Choosing moments to bound the energy of the cation of 4-pyridone in the Pariser–Parr–Pople model

The neutral parent is C₅H₅NO, with the SMILES O=C1C=CNC=C1. Its seven heavy atoms, numbered in that order, have one π orbital each, and the seven bonds are 1–2–…–7 and 2–7. The Hamiltonian is H = −t Σ hᵢⱼ + Σ εᵢnᵢ + U Σ nᵢ↑nᵢ↓ + Σ Vᵢⱼ(nᵢ − zᵢ)(nⱼ − zⱼ), where hᵢⱼ = Σσ (c†ᵢσ cⱼσ + h.c.) hops along a bond. Here t = 2.4 eV and U = 11.26 eV. The site energy εᵢ is −4 eV on oxygen 1, −10 eV on nitrogen 5, and 0 elsewhere. The core charge zᵢ is 2 on atom 5, and 1 elsewhere. The geometry is idealized as flat, with bonds of 1.4 Å, regular rings and radial bonds from the rings. The last sum has each pair of atoms once. At r Å apart, Vᵢⱼ is Ohno's form U/√(1 + (Ur/14.4)²) rounded to 0.01 eV, which at the shortest distances gives 7.59 eV at 1.40 Å, 5.25 eV at 2.425 Å and 4.68 eV at 2.80 Å.

E₀ is the lowest energy of this finite lattice model with seven π electrons. Which of 11 families of constraints raise a lower bound on it most cheaply?

Bounds are rounded outwards (lower ones down, upper ones up). Unless stated otherwise, gaps and percentages come from the printed numbers.

The Hückel levels are −11.095, −5.696, −2.811, −2.400, 1.072, 2.400 and 4.530 eV, so seven free electrons leave an open shell, with one in the orbital at −2.400 eV, at a total of −41.60 eV. With the interaction, the best determinant found gives E₀ ≤ −29.148 eV, and a Lanczos vector of spin 1/2 over 1225 determinants gives E₀ ≤ −29.916 eV. Their difference, 0.768 eV, serves as the correlation energy.

A ground state chosen with total Sᶻ = ½ makes the matrix ⟨A†B⟩ positive semidefinite for A, B in any list of operators, and has ⟨A†(Σnᵢ − 7)⟩ = ⟨A†(Sᶻ − ½)⟩ = 0, so the least ⟨H⟩ under these conditions is a lower bound. The first list has 1, cᵢσ, nᵢ, nᵢ↑nᵢ↓, cᵢ↑cᵢ↓, the spins Sᵢ and their adjoints. Averaging over the symmetry (3↔7, 4↔6) leaves 178 unknown moments, and the bound is −35.085 eV. No state has the optimal moments found. They make atom 3 empty, single and double with probabilities p₀ = 0.039, p₁ = 0.961 and p₂ = 0.000, for which Cauchy–Schwarz limits √(⟨h₂₃⟩² + ⟨h₃₄⟩²) to √(8p₁)(√p₀ + √p₂) = 0.55, yet they have √(1.038² + 1.414²) = 1.75.

At atom 2 the equations of motion are
  [c₂↑, H] = −2.4c₁↑ − 2.4c₃↑ − 2.4c₇↑ + 11.26n₂↓c₂↑ + φc₂↑,
  [n₂↓c₂↑, H] = 11.26n₂↓c₂↑ + φn₂↓c₂↑ − 2.4(n₂↓c₁↑ − S⁻₂c₁↓ + c†₁↓c₂↑c₂↓) − 2.4(n₂↓c₃↑ − S⁻₂c₃↓ + c†₃↓c₂↑c₂↓) − 2.4(n₂↓c₇↑ − S⁻₂c₇↓ + c†₇↓c₂↑c₂↓),
where φ = 7.59(n₁ − 1) + 7.59(n₃ − 1) + 7.59(n₇ − 1) + 5.25(n₄ − 1) + … is the potential of the other atoms.
They suggest some of these 11 candidates, each taken together with adjoints, spin-rotated images and i ↔ j:
- Hubbard operators: nᵢ↓cᵢ↑ on the 7 atoms
- singlet pairs: cᵢ↑cⱼ↓ − cᵢ↓cⱼ↑ on the 7 bonds
- triplet pairs: cᵢ↑cⱼ↑ on the 7 bonds
- spin-dressed electrons: Sᶻᵢcⱼ↑ + S⁻ᵢcⱼ↓ on the 7 bonds
- charge-dressed electrons: nᵢcⱼ↑ on the 7 bonds
- electron triples: cᵢ↑cᵢ↓cⱼ↑ on the 7 bonds
- spin-dressed Hubbard operators: Sᶻᵢ(nⱼ↓ − ½)cⱼ↑ + S⁻ᵢ(nⱼ↑ − ½)cⱼ↓ on the 7 bonds
- distant spin dressings: Sᶻᵢcₖ↑ + S⁻ᵢcₖ↓ on the 8 pairs i, k two bonds apart
- distant charge dressings: nᵢcₖ↑ on the 8 pairs i, k two bonds apart
- two-site density matrices: ρ ⪰ 0 on the 7 bonds
- three-site density matrices: ρ ⪰ 0 on the 8 connected triples

Each round tries every candidate left. The table gives the share of the remaining gap that it closes, and in brackets the moments that it adds. Of those that close at least 2% and a third of the round's largest share, the best per added moment is kept. A row ends when its family is kept. We stop after six rounds. Figures for sets whose bounds aren't printed use unrounded values.

candidate | round 1 | round 2 | round 3 | round 4 | round 5 | round 6
Hubbard operators | 50% (74) | 43% (50)
singlet pairs | 24% (38) | 11% (30) | 0% (30) | 0% (30) | 0% (30) | 0% (25)
triplet pairs | 0% (62) | 0.3% (54) | 0% (54) | 0% (54) | 0% (54) | 0% (44)
spin-dressed electrons | <0.1% (191) | 24% (167) | 13% (239) | 27% (357) | 46% (482)
charge-dressed electrons | 32% (180) | 16% (156) | 60% (228)
electron triples | 0.3% (132) | 3% (116) | 0% (116) | 0% (96) | <0.1% (96) | 0% (96)
spin-dressed Hubbard operators | 0.2% (212) | 12% (188) | 9% (239) | 11% (399) | 22% (564) | 19% (554)
distant spin dressings | <0.1% (222) | 6% (222) | 2% (267) | 7% (437) | 13% (540) | 36% (608)
distant charge dressings | 7% (213) | 4% (213) | 22% (249) | 47% (351)
two-site density matrices | 26% (24)
three-site density matrices | 62% (737) | 49% (713) | 35% (687) | 20% (593) | 25% (569) | 18% (450)

round | added | moments | largest block | seconds for the kept set | E₀ ≥ | gap/correlation energy
1 | two-site density matrices | 202 | 14 | 0.2 | −33.738 | 498%
2 | Hubbard operators | 252 | 14 | 0.3 | −32.079 | 282%
3 | charge-dressed electrons | 480 | 18 | 0.6 | −30.773 | 112%
4 | distant charge dressings | 831 | 26 | 1.6 | −30.367 | 59%
5 | spin-dressed electrons | 1313 | 34 | 3.6 | −30.161 | 32%
6 | distant spin dressings | 1921 | 42 | 13 | −30.072 | 20%

The spin-dressed electrons work together with the two-site density matrices: they raise the bound by under 0.001 eV in round 1, but by 0.920 eV in round 2. Once the charge-dressed electrons are in, the gain from three-site density matrices falls from 0.747 eV to 0.174 eV. Leaving one family out of the final set multiplies its gap by 1.00 (two-site density matrices), 3.4 (Hubbard operators), 9.6 (charge-dressed electrons), 3.5 (distant charge dressings), 2.5 (spin-dressed electrons) and 1.57 (distant spin dressings).

Here are some uncertified moments of the optima found, beside the symmetry-averaged trial state's. Some spin correlations are left out.

moment | round 1 | round 2 | round 6 | trial state
⟨n₁⟩ | 1.073 | 1.078 | 1.092 | 1.091
⟨n₂⟩ | 0.886 | 0.859 | 0.865 | 0.866
⟨n₃⟩ | 0.965 | 0.915 | 0.872 | 0.871
⟨n₄⟩ | 1.013 | 1.036 | 1.027 | 1.027
⟨n₅⟩ | 1.084 | 1.161 | 1.246 | 1.248
⟨n₁↑n₁↓⟩ | 0.114 | 0.130 | 0.151 | 0.149
⟨n₂↑n₂↓⟩ | 0.049 | 0.152 | 0.149 | 0.152
⟨n₃↑n₃↓⟩ | 0.056 | 0.153 | 0.128 | 0.135
⟨n₄↑n₄↓⟩ | 0.089 | 0.226 | 0.210 | 0.217
⟨n₅↑n₅↓⟩ | 0.131 | 0.289 | 0.336 | 0.343
⟨h₁₂⟩ | 0.977 | 1.025 | 1.113 | 1.093
⟨h₂₃⟩ | 1.177 | 1.098 | 1.016 | 1.026
⟨h₃₄⟩ | 1.362 | 1.358 | 1.327 | 1.343
⟨h₄₅⟩ | 1.282 | 1.252 | 1.178 | 1.191
⟨S₁·S₂⟩ | – | – | −0.205 | −0.194
⟨S₂·S₃⟩ | – | – | −0.148 | −0.146
⟨S₃·S₄⟩ | – | – | −0.250 | −0.244
⟨S₄·S₅⟩ | – | – | −0.194 | −0.190

The mean occupations per one-electron orbital, each rounded on its own, are:

level | round 1 | round 2 | round 6 | trial state
−11.095 | 1.603 | 1.654 | 1.698 | 1.704
−5.696 | 1.780 | 1.798 | 1.816 | 1.815
−2.811 | 1.276 | 1.224 | 1.185 | 1.185
−2.400 | 1.997 | 1.956 | 1.900 | 1.921
1.072 | 0.313 | 0.300 | 0.271 | 0.263
2.400 | 0.003 | 0.038 | 0.090 | 0.075
4.530 | 0.029 | 0.030 | 0.039 | 0.038

With the multipliers checked in interval arithmetic, the families kept give −30.072 ≤ E₀ ≤ −29.916 eV.